Charge transfer with three strictly correlated electrons on 11 sites of a triangular lattice

A finite lattice model has three electrons, at most one per site. Along two unit vectors at 60°, the sites are A (2,0), B (3,0), C (4,0), D (1,1), E (2,1), F (3,1), G (4,1), H (0,2), J (2,2), K (3,2), L (2,3):

    A B C
   D E F G
  H   J K
       L

The softened Coulomb pair energy 300/√(r² + 4) is rounded to w = 134, 113, 106, 90, 83, 75, 73 at squared distances r² = 1, 3, 4, 7, 9, 12, 13. For 0 ≤ x ≤ 0.5 the mean occupations are ρ = A 0.6 − x, B 0.05 + x, C 0.3, D 0.5 − x, E 0.4, F x, G 0.45, H 0.15, J 0.25, K 0.2, L 0.1. A plan is a mixture of configurations (lists of occupied sites) with these means, and V(x) is the least mean repulsion of any plan.

The pair energies are
    B   C   D   E   F   G   H   J   K   L
A 134 106 134 134 113  90 106 106  90  83
B     134 113 134 134 113  90 113 106  90
C          90 113 134 134  75 106 113  90
D             134 106  83 134 113  90  90
E                 134 106 113 134 113 106
F                     134  90 134 134 113
G                          73 113 134 106
H                             106  83  90
J                                 134 134
K                                     134

Lower bounds. For a potential u on the sites, let c be the least of repulsion minus summed u over the 165 configurations. Averaging over a plan gives V(x) ≥ c + Σ u_i ρ_i(x), a line of slope u_B + u_F − u_A − u_D. Each u below is optimal at the stated x, and a configuration that attains c is in brackets.
1. At x = 0, u = (45, 40, 17, 38, 61, 49, 10, 0, 40, 17, 1) has c = 307 − 93 = 214 (ADG) and Σuρ = 95.5 + 6x, so V ≥ 309.5 + 6x.
2. At x = 0.5, u = (45, 75, 61, 31, 82, 96, 54, 0, 68, 54, 24) has c = 337 − 195 = 142 (AFG) and Σuρ = 151.85 + 95x, so V ≥ 293.85 + 95x.
3. Lines 1 and 2 cross at x ≈ 0.18, where u = (39, 55, 39, 32, 76, 76, 32, 0, 55, 39, 11) has c = 330 − 147 = 183 (AEG) and Σuρ = 121.3 + 60x, so V ≥ 304.3 + 60x.
4. Lines 1 and 3 cross at x ≈ 0.10, where u = (38, 41, 25, 30, 61, 56, 17, 0, 40, 24, 1) has c = 330 − 116 = 214 (AEG) and Σuρ = 94.3 + 29x, so V ≥ 308.3 + 29x.
5. Lines 2 and 3 cross at x ≈ 0.30, where u = (40, 63, 48, 31, 77, 79, 41, 0, 56, 41, 12) has c = 330 − 158 = 172 (AEG) and Σuρ = 129.7 + 71x, so V ≥ 301.7 + 71x.
6. Lines 1 and 4 cross at x ≈ 0.05, where u = (38, 40, 24, 31, 61, 56, 17, 0, 40, 24, 1) has c = 330 − 116 = 214 (AEG) and Σuρ = 94.45 + 27x, so V ≥ 308.45 + 27x.
7. Lines 3 and 4 cross at x ≈ 0.13, where u = (38, 52, 36, 30, 69, 67, 28, 0, 48, 32, 9) has c = 330 − 135 = 195 (AEG) and Σuρ = 110.7 + 51x, so V ≥ 305.7 + 51x.
8. Lines 3 and 5 cross at x ≈ 0.24, where u = (39, 61, 45, 32, 76, 76, 38, 0, 55, 39, 11) has c = 330 − 153 = 177 (AEG) and Σuρ = 126.1 + 66x, so V ≥ 303.1 + 66x.
9. Lines 2 and 5 cross at x ≈ 0.33, where u = (45, 74, 59, 31, 77, 90, 52, 0, 62, 52, 23) has c = 337 − 187 = 150 (AFG) and Σuρ = 146.3 + 88x, so V ≥ 296.3 + 88x.
10. Lines 4 and 7 cross at x ≈ 0.12, where u = (38, 44, 28, 30, 61, 59, 20, 0, 40, 24, 1) has c = 330 − 119 = 211 (AEG) and Σuρ = 96.7 + 35x, so V ≥ 307.7 + 35x.
11. Lines 3 and 7 cross at x ≈ 0.16, where u = (38, 53, 37, 31, 74, 73, 30, 0, 53, 37, 10) has c = 330 − 142 = 188 (AEG) and Σuρ = 116.8 + 57x, so V ≥ 304.8 + 57x.
12. Lines 5 and 8 cross at x = 0.28, where u = (39, 61, 46, 31, 76, 77, 39, 0, 55, 40, 11) has c = 330 − 154 = 176 (AEG) and Σuρ = 126.55 + 68x, so V ≥ 302.55 + 68x.
13. Lines 5 and 9 cross at x ≈ 0.32, where u = (45, 68, 53, 31, 77, 84, 46, 0, 56, 46, 17) has c = 330 − 168 = 162 (AEG) and Σuρ = 138.2 + 76x, so V ≥ 300.2 + 76x.

Upper bounds. At both ends, and wherever the highest line changes, a plan attains it:
x = 0: 0.25 AEG + 0.25 CDJ + 0.15 AGH + 0.1 ADK + 0.1 AEK + 0.05 BDL + 0.05 CDL + 0.05 DEG costs 0.25·330 + 0.25·309 + 0.15·269 + 0.1·314 + 0.1·337 + 0.05·293 + 0.05·270 + 0.05·323 = 309.5.
Lines 1 and 6, x = 1.05/21 = 0.05: 0.25 AEG + 0.25 CDJ + 0.15 AGH + 0.1 AEK + 0.1 BDK + 0.05 AFL + 0.05 CDL + 0.05 DEG costs 0.25·330 + 0.25·309 + 0.15·269 + 0.1·337 + 0.1·309 + 0.05·309 + 0.05·270 + 0.05·323 = 309.8.
Lines 6 and 4, x = 0.15/2 = 0.075: 0.3 AEG + 0.25 CDJ + 0.125 BDK + 0.1 AGH + 0.075 AFL + 0.05 AEK + 0.05 EGH + 0.025 CDK + 0.025 CDL costs 0.3·330 + 0.25·309 + 0.125·309 + 0.1·269 + 0.075·309 + 0.05·337 + 0.05·292 + 0.025·293 + 0.025·270 = 310.475.
Lines 4 and 10, x = 0.6/6 = 0.1: 0.35 AEG + 0.25 CDJ + 0.1 AFL + 0.1 BDK + 0.05 AGH + 0.05 BHK + 0.05 CDK + 0.05 EGH costs 0.35·330 + 0.25·309 + 0.1·309 + 0.1·309 + 0.05·269 + 0.05·279 + 0.05·293 + 0.05·292 = 311.2.
Lines 10 and 7, x = 2/16 = 0.125: 0.35 AEG + 0.2 CDJ + 0.075 AFL + 0.075 BDK + 0.075 CDK + 0.05 AGJ + 0.05 BFH + 0.05 BHK + 0.05 EGH + 0.025 CDL costs 0.35·330 + 0.2·309 + 0.075·309 + 0.075·309 + 0.075·293 + 0.05·309 + 0.05·314 + 0.05·279 + 0.05·292 + 0.025·270 = 312.075.
Lines 7 and 11, x = 0.9/6 = 0.15: 0.3 AEG + 0.15 CDJ + 0.1 AGJ + 0.1 BDK + 0.1 BFH + 0.1 CDK + 0.05 AFL + 0.05 CEL + 0.05 EGH costs 0.3·330 + 0.15·309 + 0.1·309 + 0.1·309 + 0.1·314 + 0.1·293 + 0.05·309 + 0.05·309 + 0.05·292 = 313.35.
Lines 11 and 3, x = 0.5/3 = 1/6: 0.25 AEG + 0.15 AGJ + 0.15 BFH + 7/60 CDK + 0.1 CDJ + 1/12 CEL + 1/15 BDK + 0.05 DEG + 1/60 AEK + 1/60 AFL costs 0.25·330 + 0.15·309 + 0.15·314 + (7/60)·293 + 0.1·309 + (1/12)·309 + (1/15)·309 + 0.05·323 + (1/60)·337 + (1/60)·309 = 314.3.
Lines 3 and 8, x = 1.2/6 = 0.2: 0.25 AEG + 0.15 AGJ + 0.15 BFH + 0.1 BDK + 0.1 CDK + 0.1 CEL + 0.05 CDJ + 0.05 CEJ + 0.05 DFG costs 0.25·330 + 0.15·309 + 0.15·314 + 0.1·309 + 0.1·293 + 0.1·309 + 0.05·309 + 0.05·353 + 0.05·323 = 316.3.
Lines 8 and 12, x = 0.55/2 = 0.275: 0.225 AGJ + 0.175 BEK + 0.15 CDF + 0.1 AEG + 0.1 CEL + 0.075 BFH + 0.075 BGH + 0.05 DFG + 0.025 CDK + 0.025 CEJ costs 0.225·309 + 0.175·353 + 0.15·330 + 0.1·330 + 0.1·309 + 0.075·314 + 0.075·276 + 0.05·323 + 0.025·293 + 0.025·353 = 321.25.
Lines 12 and 5, x = 0.85/3 = 17/60: 7/30 AGJ + 0.2 BEK + 1/6 CDF + 0.1 CEL + 1/12 AEG + 1/12 BGH + 0.05 BFH + 0.05 DFG + 1/60 CEJ + 1/60 CFH costs (7/30)·309 + 0.2·353 + (1/6)·330 + 0.1·309 + (1/12)·330 + (1/12)·276 + 0.05·314 + 0.05·323 + (1/60)·353 + (1/60)·299 = 19309/60.
Lines 5 and 13, x = 1.5/5 = 0.3: 0.25 AGJ + 0.2 BEK + 0.15 CDF + 0.1 CEL + 0.05 AEG + 0.05 BEG + 0.05 BFH + 0.05 BGH + 0.05 CFH + 0.05 DFG costs 0.25·309 + 0.2·353 + 0.15·330 + 0.1·309 + 0.05·330 + 0.05·353 + 0.05·314 + 0.05·276 + 0.05·299 + 0.05·323 = 323.
Lines 13 and 9, x = 3.9/12 = 0.325: 0.25 AGJ + 0.175 BEK + 0.125 BEG + 0.125 CDF + 0.1 CEL + 0.075 CFH + 0.05 BFH + 0.05 DFG + 0.025 AFK + 0.025 BGH costs 0.25·309 + 0.175·353 + 0.125·353 + 0.125·330 + 0.1·309 + 0.075·299 + 0.05·314 + 0.05·323 + 0.025·337 + 0.025·276 = 324.9.
Lines 9 and 2, x = 2.45/7 = 0.35: 0.25 AGJ + 0.2 BEK + 0.15 BEG + 0.15 CFH + 0.1 CDF + 0.05 BFL + 0.05 CEL + 0.05 DFG costs 0.25·309 + 0.2·353 + 0.15·353 + 0.15·299 + 0.1·330 + 0.05·337 + 0.05·309 + 0.05·323 = 327.1.
x = 0.5: 0.2 BEG + 0.15 BGJ + 0.15 CEK + 0.15 CFH + 0.1 BFJ + 0.1 BFL + 0.05 AFG + 0.05 AFK + 0.05 EFG costs 0.2·353 + 0.15·339 + 0.15·339 + 0.15·299 + 0.1·381 + 0.1·337 + 0.05·337 + 0.05·337 + 0.05·374 = 341.35.
Mixing neighbouring plans attains it in between, so V is exact throughout. Its greatest sag below its end-to-end chord is 5.94, and relative to that the largest gap was 72% with 2 lines, 17% with 3, 12% with 4, 4.0% with 5 or 6, 3.7% with 7, 2.7% with 8, 1.8% with 9 and 1.5% with 10 to 12.

At a kink two potentials are optimal, so their difference stops a combination of counts n from fluctuating:
x | slope | in every optimal plan
0.05 | 6 → 27 | n(CFGK) − n(AD) = 0
0.075 | 27 → 29 | n(BC) − n(D) = 0
0.1 | 29 → 35 | n(BCFG) = 1
0.125 | 35 → 51 | n(ADH) = 1
0.15 | 51 → 57 | 5n(F) + 4n(EJK) + n(G) − n(AH) = 4, and also n(EFJK) = 1
1/6 | 57 → 60 | n(F) − n(ADL) − 2n(H) = −1
0.2 | 60 → 66 | n(BCG) = 1
0.275 | 66 → 68 | n(CFGK) − n(D) = 1
17/60 | 68 → 71 | n(BCFG) − n(DH) = 1
0.3 | 71 → 76 | n(DEHJ) = 1
0.325 | 76 → 88 | n(ADEH) = 1
0.35 | 88 → 95 | 6n(FJ) + 5n(E) + 2n(CGK) + n(BL) = 8, and also n(EFJ) = 1
For any bias b between 6 and 27, V(x) − bx is least at x = 0.05.